A ring of 24 squares around 2/5 of a flux quantum

A · · · · ·
B C D E F G
H ○ ○ ○ I J
K ○ L ○ M N
O P Q R S ·
T U V W X ·

A flux f = 2/5 threads the hole ○, and the lettered unit squares are field-free, with Neumann walls. Bound the lowest eigenvalue λ₁ of the continuum magnetic Laplacian.

Bounds, including those on the difference between two levels, are rounded outwards (lower ones down, upper ones up). Gaps and that difference come from the printed bounds.

For an upper bound, let ψ have constant modulus, and let its phase change only across the strips from the hole to the outside: C, D, E, H and K of length 1; IJ, MN, PU and RW of length 2; LQV of length 3. They add like resistors, to Σ1/length = 22/3, so λ₁ ≤ (4π/5)²/(24×22/3) ≤ 0.0359.

From below, split ψ into its means on the squares and a remainder, which costs at least π². That gives 1/λ₁ ≤ 1/a + 1/π², where a is the lowest level of the squares' graph Laplacian, with the phase 4π/5 on OP and TU. Less 0.0206, that matrix has these Gaussian pivots:

square | neighbours | diagonal | pivot
A | B | 0.9794 | 0.979
B | A C H | 2.9794 | 1.958
C | B D | 1.9794 | 1.469
D | C E | 1.9794 | 1.299
E | D F | 1.9794 | 1.209
F | E G I | 2.9794 | 2.152
G | F J | 1.9794 | 1.515
H | B K | 1.9794 | 1.109
I | F J M | 2.9794 | 2.356
J | G I N | 2.9794 | 1.581
K | H O | 1.9794 | 1.061
L | Q | 0.9794 | 0.979
M | I N S | 2.9794 | 2.349
N | J M | 1.9794 | 0.553
O | K P T | 2.9794 | 2.003
P | O Q U | 2.9794 | 2.480
Q | L P R V | 3.9794 | 2.555
R | Q S W | 2.9794 | 2.588
S | M R X | 2.9794 | 1.551
T | O U | 1.9794 | 1.357
U | P T V | 2.9794 | 1.373
V | Q U W | 2.9794 | 1.349
W | R V X | 2.9794 | 1.311
X | S W | 1.9794 | 0.0011

All 24 are positive, so a > 0.0206 and λ₁ ≥ 0.0205. On Crouzeix–Raviart triangles of diameter h:

h | edges | Liu's bound | linear Ritz | gap/Ritz | time
1 | 162 | 0.0220 | 0.0256 | 14% | 20 ms
1/2 | 612 | 0.0229 | 0.0244 | 6.1% | 40 ms
1/4 | 2376 | 0.02336 | 0.02394 | 2.4% | 90 ms
1/8 | 9360 | 0.02353 | 0.02376 | 0.97% | 0.4 s

Given Liu's bound on a higher level, Lehmann–Goerisch with quartic elements encloses two.

f | graph bound | given | λ₁ | λ₂ | strips' bound
1/16 | 0.000547 | λ₃ ≥ 0.179 | 0.0006309 to 0.0006310 | 0.1428 to 0.1429 | π²/11264 ≤ 0.000877
1/8 | 0.00217 | λ₃ ≥ 0.196 | 0.002515 to 0.002516 | 0.1270 to 0.1271 | π²/2816 ≤ 0.00351
1/4 | 0.00860 | λ₃ ≥ 0.229 | 0.009897 to 0.009898 | 0.09667 to 0.09669 | π²/704 ≤ 0.0141
3/8 | 0.0184 | λ₃ ≥ 0.256 | 0.02120 to 0.02121 | 0.07118 to 0.07119 | 9π²/2816 ≤ 0.0316
2/5 | 0.0205 | λ₃ ≥ 0.26 | 0.02364 to 0.02365 | 0.06703 to 0.06704 | π²/275 ≤ 0.0359
7/16 | 0.0235 | λ₃ ≥ 0.264 | 0.02698 to 0.02699 | 0.06182 to 0.06184 | 49π²/11264 ≤ 0.0430
1/2 | 0.0260 | λ₃ ≥ 0.267 | 0.02980 to 0.02981 | 0.05780 to 0.05782 | π²/176 ≤ 0.0561

At f = 1/2 they avoid crossing by 0.0279 to 0.0281, and the lower quartic state has these probabilities, in percent and uncertified:

0.2   ·   ·   ·   ·   ·
0.3 0.1 0.4 1.7 3.2 4.0
1.2   ○   ○   ○ 4.2 4.5
2.8   ○ 6.6   ○ 5.3 5.1
4.6 5.6 6.4 6.5 6.2   ·
5.5 5.9 6.4 6.6 6.7   ·